Three qubits on a chain with antisymmetric exchange, and one mode with transverse coupling

With Pauli matrices X, Y, Z and an untruncated oscillator a, in units of a's quantum,
H = 0.25(Z₁ + Z₂ + Z₃) + 0.5(X₁Z₂ − Z₁X₂ + X₂Z₃ − Z₂X₃) + a†a + 0.5(X₁ + X₂ + X₃)(a + a†).
Bound the ground energy E from below, by sums of squares and by constraints on the ground state's moments.

Bounds are rounded outwards (lower ones down, upper ones up). Gaps and percentages come from the printed numbers, unless stated otherwise.

H is real. A Ritz state with up to 16 quanta gives E ≤ −2.52801143, which is S ≈ 0.905 below the uncoupled level at −1.623. Dropping the square A†A with A = 0.5(X₁ + X₂ + X₃) + a leaves −0.75 + 0.25(Z₁ + Z₂ + Z₃) − 0.5(X₁X₂ − X₁Z₂ + Z₁X₂ + X₁X₃ + X₂X₃ − X₂Z₃ + Z₂X₃), so E ≥ −2.7281, a gap of 0.22 S.

Any other squares A†A may be dropped too, if what remains acts on the qubits alone. Letting A combine a, a† and qubit operators of the same symmetry gives −2.5577, closing 85% of that gap. Further terms in A, the best pair first, with the runners-up in brackets:
X₁X₃a and X₁X₃a†: −2.5302, 99% closed (in their place, the pair with X₁X₂a would reach about −2.5441 and that with X₂X₃a −2.5441).

Allowing every A that is linear in the oscillator is the same as minimizing ⟨H⟩ over moments of degree 2 with all ⟨A†A⟩ ≥ 0, and gives −2.52827. An eigenstate also has ⟨[H, O]⟩ = 0, which that optimum violates. Of the most violated cases, these four gain most, with shares from unrounded bounds:
[H, X₁X₃a²] = −X₁a − X₃a − X₁X₂X₃a − 2X₁X₃a² + 0.5i(X₁Y₃a² + Y₁X₃a²) + i(X₁X₂Y₃a² − Y₁X₂X₃a²) has the mean −0.017. Imposed alone, it closes 6.4% of what is left.
[H, Z₁X₂a] = −0.5Z₁ − 0.5iY₁X₂ − 0.5Z₁X₂X₃ − Z₁X₂a + 0.5iZ₁Y₂a − iZ₁Y₂X₃a − i(Y₁X₂a² + Y₁X₂a†a) has the mean 0.0071. Imposed alone, it closes 6.3% of what is left.
[H, X₂Z₃a] = −0.5Z₃ − 0.5iX₂Y₃ − 0.5X₁X₂Z₃ − X₂Z₃a + 0.5iY₂Z₃a + iX₁Y₂Z₃a − i(X₂Y₃a² + X₂Y₃a†a) has the mean 0.0071. Imposed alone, it closes 6.3% of what is left.
[H, Z₁X₃a] = −0.5Z₁ − 0.5iY₁X₃ − 0.5Z₁X₂X₃ − Z₁X₃a + 0.5iZ₁Y₃a − i(Y₁Z₂X₃a − Z₁X₂Y₃a) − i(Y₁X₃a² + Y₁X₃a†a) has the mean 0.0069. Imposed alone, it closes 5.4% of what is left.
A ground state has ⟨O†[H, O]⟩ ≥ 0 as well, since O cannot lower its energy. One case limits the fourth moment:
O = a²: ⟨X₁a†²a + X₂a†²a + X₃a†²a + 2a†²a²⟩ ≤ 0.

In the table O runs over the products whose commutator fits the degree, and ⟨Oᵢ†[H, Oⱼ]⟩ is a positive matrix. A row keeps the bound from a subset of its constraints if that came out higher.
constraints | moments | lower bound | gap/S | time
degree 2: squares | 199 | −2.52827 | 2.9e-4 | 50 ms
and [H, O] | 199 | −2.52801170 | 3.0e-7 | 70 ms
and O†[H, O] | 199 | −2.52801145 | 2.2e-8 | 0.6 s
degree 4: squares alone | 491 | −2.52827 | 2.9e-4 | 0.6 s
and O†[H, O] for O = a² | 491 | −2.528055 | 4.8e-5 | 0.5 s
and [H, O] | 491 | −2.52801151 | 8.8e-8 | 0.8 s
and O†[H, O] | 491 | −2.52801145* | 2.2e-8 | 10 s
*Proved, but the solver was too inaccurate to tell whether these constraints give more.
Squares of degree 4 alone gain nothing, as their quartic terms cannot cancel. The solver's residuals are bounded with the ground state's ‖aᵏψ‖ ≤ 1.5ᵏ, which follows from taking those powers for O. Maximizing ⟨H⟩ under the last row's constraints gives E ≤ −2.5240 with no trial state.

With ⟨H⟩ held below the Ritz bound, the sixth row encloses these moments of the equal mixture of ground states:
moment | first row's optimum (uncertified) | proved
⟨Z₁⟩ | −0.199 | [−0.200, −0.196]
⟨Z₂⟩ | −0.207 | [−0.2081, −0.2080]
⟨Z₃⟩ | −0.199 | [−0.200, −0.196]
⟨X₁Z₂⟩ | −0.078 | [−0.080, −0.078]
⟨Z₁X₂⟩ | 0.376 | [0.375, 0.377]
⟨X₂Z₃⟩ | −0.376 | [−0.377, −0.375]
⟨Z₂X₃⟩ | 0.078 | [0.078, 0.080]
⟨X₁a⟩ | −1.216 | [−1.2151, −1.2142]
⟨X₂a⟩ | −1.309 | [−1.3059, −1.3058]